Order of two Bloch levels at M in a square lattice with plane group p4mm

A particle in the infinite continuum has H = −∇² + V, with

V = −4 C₁ − 1.5 C₂
C₁ = cos 2x cos y + cos x cos 2y
C₂ = cos 3x + cos 3y

Lengths are in units of a/2π and energies of (2πħ/a)²/2m, for a square of side a. Reciprocal vectors G = (h, j) have integer entries, and |G|² = h² + j².

At Bloch vector k = (1/2, 1/2), sector A is even under (x, y) → (−x, y) and (−y, −x). Sector B is even under (x, −y), and odd under (−x, y). Bound their lowest levels, E_A and E_B, and Δ = E_B − E_A.

Bounds are rounded outwards (lower ones down, upper ones up). Percentages, and bounds on Δ for this V, come from the printed numbers.

Term by term, V ≥ v = −(4×2 + 1.5×2) = −11.

Sector A has symmetrized waves of kinetic energy 0.5, 2.5, 4.5, …, of which twelve are needed.

function | kinetic energy t | mean square
f₁ = cos(x/2) cos(y/2) | 0.5 | 1/4
f₂ = cos(3x/2) cos(y/2) + cos(x/2) cos(3y/2) | 2.5 | 1/2
f₃ = cos(3x/2) cos(3y/2) | 4.5 | 1/4
f₄ = cos(5x/2) cos(y/2) + cos(x/2) cos(5y/2) | 6.5 | 1/2
f₅ = cos(5x/2) cos(3y/2) + cos(3x/2) cos(5y/2) | 8.5 | 1/2
f₆ = cos(7x/2) cos(y/2) + cos(x/2) cos(7y/2) | 12.5 | 1/2
f₇ = cos(5x/2) cos(5y/2) | 12.5 | 1/4
f₈ = cos(7x/2) cos(3y/2) + cos(3x/2) cos(7y/2) | 14.5 | 1/2
f₉ = cos(7x/2) cos(5y/2) + cos(5x/2) cos(7y/2) | 18.5 | 1/2
f₁₀ = cos(9x/2) cos(y/2) + cos(x/2) cos(9y/2) | 20.5 | 1/2
f₁₁ = cos(9x/2) cos(3y/2) + cos(3x/2) cos(9y/2) | 22.5 | 1/2
f₁₂ = cos(11x/2) cos(y/2) + cos(x/2) cos(11y/2) | 30.5 | 1/2

C₁f₁ = (1/4) f₂ + (1/2) f₃ + (1/4) f₄ + (1/4) f₅
C₂f₁ = (1/2) f₄ + (1/2) f₆
Vf₁ = −f₂ − 2 f₃ − 1.75 f₄ − f₅ − 0.75 f₆
C₁f₄ = (1/2) f₁ + (1/4) f₂ + (1/2) f₃ + (1/4) f₅ + (1/4) f₈ + (1/4) f₉ + (1/4) f₁₀ + (1/4) f₁₁
C₂f₄ = f₁ + f₇ + (1/2) f₉ + (1/2) f₁₂
Vf₄ = −3.5 f₁ − f₂ − 2 f₃ − f₅ − 1.5 f₇ − f₈ − 1.75 f₉ − f₁₀ − f₁₁ − 0.75 f₁₂

So f₁ has energy θ = 0.5, and squared couplings (after normalization) w₂ = 1²×2 = 2, w₃ = 2² = 4, w₄ = 1.75²×2 = 6.125, w₅ = 1²×2 = 2 and w₆ = 0.75²×2 = 1.125. Orthogonal to f₁ and f₄, H ≥ t + v ≥ 2.5 − 11 = −8.5. So E = −9.02 is a lower bound if the Schur complement of H − E on f₁ and f₄ is nonnegative. Each other function lowers that by at most the product of its couplings over t + v − E, which leaves 1/4 × [[a, b], [b, c]], with
a = 9.52 − 2/0.52 − 4/2.52 − 2/6.52 − 1.125/10.52 ≥ 3.672
c = 31.04 − 2/0.52 − 4/2.52 − 2/6.52 − 2.25/10.52 − 2/12.52 − 6.125/16.52 − 2/18.52 − 2/20.52 − 1.125/28.52 ≥ 24.31
|b| = |−3.5 − 2/0.52 − 4/2.52 − 2/6.52| ≤ 9.241
As a > 0 and ac ≥ b², E_A ≥ −9.02. From above, f₁ + u f₄ has energy (0.5 − 7 u + 13 u²)/(1 + 2 u²), and u = 0.25 gives E_A ≤ −0.38.

Sector B starts at t = 0.5, 2.5, 2.5, …, of which 13 are needed.

function | t | mean square
g₁ = sin(x/2) cos(y/2) | 0.5 | 1/4
g₂ = sin(3x/2) cos(y/2) | 2.5 | 1/4
g₃ = sin(x/2) cos(3y/2) | 2.5 | 1/4
g₄ = sin(5x/2) cos(y/2) | 6.5 | 1/4
g₅ = sin(x/2) cos(5y/2) | 6.5 | 1/4
g₆ = sin(5x/2) cos(3y/2) | 8.5 | 1/4
g₇ = sin(3x/2) cos(5y/2) | 8.5 | 1/4
g₈ = sin(7x/2) cos(y/2) | 12.5 | 1/4
g₉ = sin(5x/2) cos(5y/2) | 12.5 | 1/4
g₁₀ = sin(x/2) cos(7y/2) | 12.5 | 1/4
g₁₁ = sin(7x/2) cos(3y/2) | 14.5 | 1/4
g₁₂ = sin(3x/2) cos(7y/2) | 14.5 | 1/4
g₁₃ = sin(9x/2) cos(y/2) | 20.5 | 1/4

C₁g₁ = −(1/4) g₂ − (1/4) g₃ + (1/4) g₄ − (1/4) g₅ + (1/4) g₆ + (1/4) g₇
C₂g₁ = −(1/2) g₄ + (1/2) g₅ + (1/2) g₈ + (1/2) g₁₀
Vg₁ = g₂ + g₃ − 0.25 g₄ + 0.25 g₅ − g₆ − g₇ − 0.75 g₈ − 0.75 g₁₀
C₁g₂ = −(1/4) g₁ + (1/4) g₅ + (1/4) g₆ + (1/4) g₈ + (1/4) g₉ + (1/4) g₁₁
C₂g₂ = −(1/2) g₂ + (1/2) g₇ + (1/2) g₁₂ + (1/2) g₁₃
Vg₂ = g₁ + 0.75 g₂ − g₅ − g₆ − 0.75 g₇ − g₈ − g₉ − g₁₁ − 0.75 g₁₂ − 0.75 g₁₃

Here θ = 0.5, and w₂ = 1² = 1, w₃ = 1² = 1, w₄ = 0.25² = 0.0625, w₅ = 0.25² = 0.0625, w₆ = 1² = 1, w₇ = 1² = 1, w₈ = 0.75² = 0.5625 and w₁₀ = 0.75² = 0.5625. Keeping g₁ and g₂, with E = −8.62 below 2.5 − 11:
a = 9.12 − 1/0.12 − 0.125/4.12 − 2/6.12 − 1.125/10.12 ≥ 0.318
c = 11.87 − 1/4.12 − 1.5625/6.12 − 2/10.12 − 1.5625/12.12 − 0.5625/18.12 ≥ 11.014
|b| = |1 + 0.25/4.12 − 1.75/6.12 − 0.75/10.12| ≤ 0.701
As a > 0 and ac ≥ b², E_B ≥ −8.62. From above, g₁ + u g₂ has energy (0.5 + 2 u + 3.25 u²)/(1 + u²), and u = −0.33 gives E_B ≤ 0.18.

So far −8.24 ≤ Δ ≤ 9.2, which leaves the order open. Now let P project on a sector's n functions of least kinetic energy, listed above or not. Ritz's upper bound ignores the rest. Schur's lower bound keeps the couplings to them, but lowers V to −11 among them. Aronszajn's lowers W = V + 11 ≥ 0 to WP(PWP)⁻¹PW, and also bounds the second level, which Temple's inequality needs.

sector | n | Ritz (upper) | Schur | Aronszajn | Temple | (upper − best lower)/splitting | time
A | 1 | 0.50 | −8.85 | −8.55 | no bound | 300% | 3 ms
A | 3 | −1.71 | −6.86 | −5.74 | no bound | 133% | 3 ms
A | 7 | −3.42 | −4.01 | −3.90 | −5.09 | 16% | 3 ms
A | 16 | −3.7318 | −3.7379 | −3.7375 | −3.7816 | 0.19% | 3 ms
A | 37 | −3.7366017 | −3.7366030 | −3.7366030 | −3.7366279 | 4.3×10⁻⁵% | 5 ms
B | 1 | 0.50 | −8.73 | −8.54 | no bound | 299% | 3 ms
B | 3 | −0.27 | −6.51 | −6.51 | no bound | 207% | 3 ms
B | 8 | −0.54 | −1.42 | −1.28 | −3.61 | 25% | 3 ms
B | 19 | −0.705 | −0.725 | −0.724 | −0.840 | 0.63% | 4 ms
B | 43 | −0.716622 | −0.716635 | −0.716635 | −0.716889 | 0.00043% | 6 ms

Hence 3.0199667 ≤ Δ ≤ 3.0199810, and A is lower. Among all the levels at this k (uncertified), E_A is band 1 and E_B is shared by bands 3 and 4.

First-order perturbation theory gives Δ = 0, missing the splitting. Second order gives 0.5 − 2/2 − 4/4 − 6.125/6 − 2/8 − 1.125/12 ≈ −2.865 for A, which is provably too high, by about 29% of |Δ|. For B it gives 0.5 − 2/2 − 0.125/6 − 2/8 − 1.125/12 ≈ −0.865, which is provably too low, by about 4.9% of |Δ|.

With λV in place of V, the two unrounded second-order sums predict Δ ≈ 2 λ².

λ | predicted | certified Δ
−1 | 2.00 | [0.338, 0.339]
0.25 | 0.125 | [0.189, 0.190]
0.5 | 0.500 | [0.881, 0.882]
1 | 2.00 | [3.01, 3.02]
2 | 8.00 | [7.95, 7.96]
4 | 32.0 | [14.5, 14.6]